Cutting an 11-site piece of the triangular lattice into fragments: lower bounds in the Hubbard model

The sites, with one orbital each, lie on a triangular grid:

 1   2   3   4   5   6
   7   8           9  10
    11

The 16 nearest-neighbour bonds are 1–2–3–4–5–6, 7–8, 9–10, 1–7, 2–7, 2–8, 3–8, 5–9, 6–9, 6–10, 7–11 and 8–11. The Hamiltonian is H = −t Σ hᵢⱼ + Σ εᵢnᵢ + U Σ nᵢ↑nᵢ↓, where hᵢⱼ = Σσ (c†ᵢσ cⱼσ + h.c.) hops along a bond. Here t = 1 and U = 3, so energies are in units of t. The site energy εᵢ is −2 on site 10, and 0 elsewhere.

We bound E₀, the lowest energy of this finite lattice model with six electrons, using interacting pieces of at most six sites.

Bounds are rounded outwards (lower ones down, upper ones up, after a tiny safety margin that can shift even round values), unless marked “about”. Gaps and percentages come from the printed numbers.

From above, the best determinant found, which breaks spin symmetry with |n↑ − n↓| up to 0.50, gives −13.262 and a Lanczos vector of spin 0 over 27,225 determinants gives E₀ ≤ −13.882, with a hopping energy of −13.4. For a lower bound, put xᵢ = nᵢ − 1 and qᵢ = xᵢ²/2. Since Σxᵢ = −5, the on-site terms equal 3Σqᵢ − 2x₁₀ − 9.5, and any multiple μ(Σxᵢ + 5) can be subtracted. If H is cut into pieces, E₀ is at least the sum of their lowest eigenvalues, each taken over all electron numbers N and spins S (Anderson's bound).

Start with the bonds. Each term is shared equally among those of the 16 pieces that contain it. Here μ = −4.2, which leaves a constant of 11.5. Like pieces share a row.

piece | how many | N, S | energy ≥
−h₁₂ + 1.5q₁ + 0.75q₂ + 2.1x₁ + 1.05x₂ | 4 | 1, 1/2 | −2.068
−h₂₃ + 0.75q₂ + q₃ + 1.05x₂ + 1.4x₃ | 2 | 1, 1/2 | −1.794
−h₂₇ + 0.75(q₂ + q₇) + 1.05(x₂ + x₇) | 3 | 1, 1/2 | −1.676
−h₃₄ + q₃ + 1.5q₄ + 1.4x₃ + 2.1x₄ | 2 | 0, 0 | −2.251
−h₅₆ + q₅ + q₆ + 1.4(x₅ + x₆) | 3 | 1, 1/2 | −1.901
−h₆,₁₀ + q₆ + 1.5q₁₀ + 1.4x₆ + 1.1x₁₀ | 2 | 1, 1/2 | −1.663

So E₀ ≥ 11.5 − 4×2.068 − 2×1.794 − 3×1.676 − 2×2.251 − 3×1.901 − 2×1.663 = −18.919. The pieces' ground states disagree: ⟨q₅⟩ is 0.250 in {5, 6} but 0.500 in {4, 5} (the symmetry-averaged trial state has 0.243). Moving a little of a term to the piece where it contributes the higher energy raises the sum.

The next table tunes the shares, then adds a free-electron piece that spans the whole graph (its minimum is −Σ|one-electron levels|), and then lets overlapping pieces trade terms Sᵢ·Sⱼ, xᵢxⱼ and longer hops that cancel in the sum. Each entry has its own tuned μ. A piece that lies inside a larger one is dropped. A linking piece is a bond that those rings miss, with its neighbours if that makes at most six.

pieces | how many | sites in each | equal | tuned | free piece | trades | gap/hopping energy | seconds
bonds | 16 | 2 | −18.688 | −18.176 | −15.490 | −15.490 | 12% | 1.3
stars (a site and its neighbours) | 7 | 3–5 | −15.774 | −14.945 | −14.614 | −14.304 | 3.1% | 2.5
connected triples | 22 | 3 | −18.336 | −17.441 | −15.205 | −14.692 | 6.0% | 4.7
connected sets of four | 25 | 4 | −17.395 | −15.955 | −14.709 | −14.316 | 3.2% | 6.8
fused triangles (joined in pairs where they share a bond) with linking pieces | 6 | 4–5 | −16.646 | −15.728 | −14.641 | −14.330 | 3.3% | 2.6
bonds with all their neighbours | 6 | 5–6 | −15.129 | −14.090 | −14.090 | −14.046 | 1.2% | 12

For the bonds with all their neighbours, the three steps remove 83%, 0% and 4% of the equal shares' gap. Without the free piece, the tuned bonds and connected triples do worse than simply dropping U, which gives about −16.12.

Here is a whole certificate on the bonds with all their neighbours, with the shares from the column “tuned” rounded. Here μ = −1.9. One piece is left with no terms. Pieces that come out identical are added into one. A piece's slack is its mean in the trial state less its bound.

piece | copies | N, S | energy ≥ | slack
0.02q₃ + 0.02x₃ | 1 | 0, 0 | −0.011 | 0.008
−(h₁₂ + h₁₇ + h₂₇ + h₂₈ + h₇₈ + h₇,₁₁ + h₈,₁₁) − 0.79(h₂₃ + h₃₈) + 3(q₁ + q₇ + q₁₁) + 2.95(q₂ + q₈) + 0.31q₃ + 1.9(x₁ + x₇ + x₁₁) + 1.88(x₂ + x₈) + 0.41x₃ | 1 | 2, 0 | −7.287 | 0.036
−0.21(h₂₃ + h₃₈) − h₃₄ − 0.33h₄₅ + 0.05(q₂ + q₈) + 2.67q₃ + 2.24q₄ + 0.13q₅ + 0.02(x₂ + x₈) + 1.47x₃ + 1.43x₄ + 0.16x₅ | 1 | 3, 1/2 | −1.758 | 0.140
−0.67h₄₅ − (h₅₆ + h₅₉ + h₆₉ + h₆,₁₀ + h₉,₁₀) + 0.76q₄ + 2.87q₅ + 3(q₆ + q₉ + q₁₀) + 0.47x₄ + 1.74x₅ + 1.9(x₆ + x₉) − 0.1x₁₀ | 1 | 4, 0 | −5.048 | 0.037

So E₀ ≥ −0.011 − 7.287 − 1.758 − 5.048 = −14.104. The slacks add up to 0.221, which is this certificate's gap up to rounding, and 63% of that lies in the piece on {2, 3, 4, 5, 8}. The best entry in the table of all the cuts gives −14.046 ≤ E₀ ≤ −13.882.